The critical coupling of a confined well on the line

A particle on the line is kept in |x| < 1, with ∂ψ/∂n = −4ψ at |x| = 1. It has H = p² − λv, with ħ = 1 and v = (1 − 2|x|)². Enclose the coupling λ₁ above which it has a negative level.

Bounds are rounded outwards (lower ones down, upper ones up), and β is rounded up. Gaps and percentages come from the rounded numbers as printed.

The lowest state f is even, so work on 0 < x < 1. The wall sets f′(1) = −4f(1). Let G invert f ↦ −f″; here Gxⁿ = ((n + 6)/4 − xⁿ⁺²)/((n + 1)(n + 2)). Then 1/λ₁ is the top eigenvalue of the positive Birman–Schwinger operator K = Gv. The trace of K is (Gv)(0) = 3/4 − 7/6 + 2/3 = 1/4, so λ₁ ≥ 4.

For f > 0 and g = Kf, −g″ = vf, so Barta's inequality and the Rayleigh quotient of g give inf f/g ≤ λ₁ ≤ ∫vfg/∫vg². Integrals use ∫xⁿ = 1/(n + 1) with the weight.

With f = 3 − 2x², vf = 3 − 12x + 10x² + 8x³ − 8x⁴ and g = (1/60)h, where h = 39 − 90x² + 120x³ − 50x⁴ − 24x⁵ + 16x⁶.
  (39 − 90x² + 120x³ − 50x⁴ − 24x⁵ + 16x⁶)(f/g − 60/13) = 3840x²/13 − 7200x³/13 + 3000x⁴/13 + 1440x⁵/13 − 960x⁶/13 = x²(1 − x)[(960/13)x(x − 1/4)² + (3720/13 − 3540x/13)] + 120x²/13 ≥ 0
  ∫vfh = 117 − 234 + 40 + 438 − 2802/5 + 168 + 1516/7 − 224 + 368/9 + 32 − 128/11 = 77699/3465
  ∫vh² = 1521 − 3042 − 312 + 9360 − 12264 − 472 + 135336/7 − 25020 + 123172/9 + 8 − 50544/11 + 7072/3 − 768/13 − 2048/7 + 1024/15 = 12501547/45045
So λ₁ ≥ 60/13 > 4.6153 and λ₁ ≤ 60·(77699/3465)/(12501547/45045) < 4.8479.

By the trace, K's other eigenvalues are at most 1/4 − 12501547/60605220 ≤ 0.044 = β. This f has ∫vf² = 9 − 18 + 8 + 12 − 44/5 − 8/3 + 16/7 = 191/105, and Temple's inequality for K gives λ₁ ≥ (∫vfg − β∫vf²)/(∫vg² − β∫vfg) = (77699/207900 − 0.044·(191/105))/(12501547/162162000 − 0.044·(77699/207900)) > 4.8425.

So 4.8425 ≤ λ₁ ≤ 4.8479, a gap of 0.11% of λ₁ itself. Numerically (uncertified) λ₁ ≈ 4.84504. On the same scale the lower bounds 4.0000, 4.6153 and 4.8425 miss it by 17%, 4.7% and 0.052%, and the upper by 0.059%.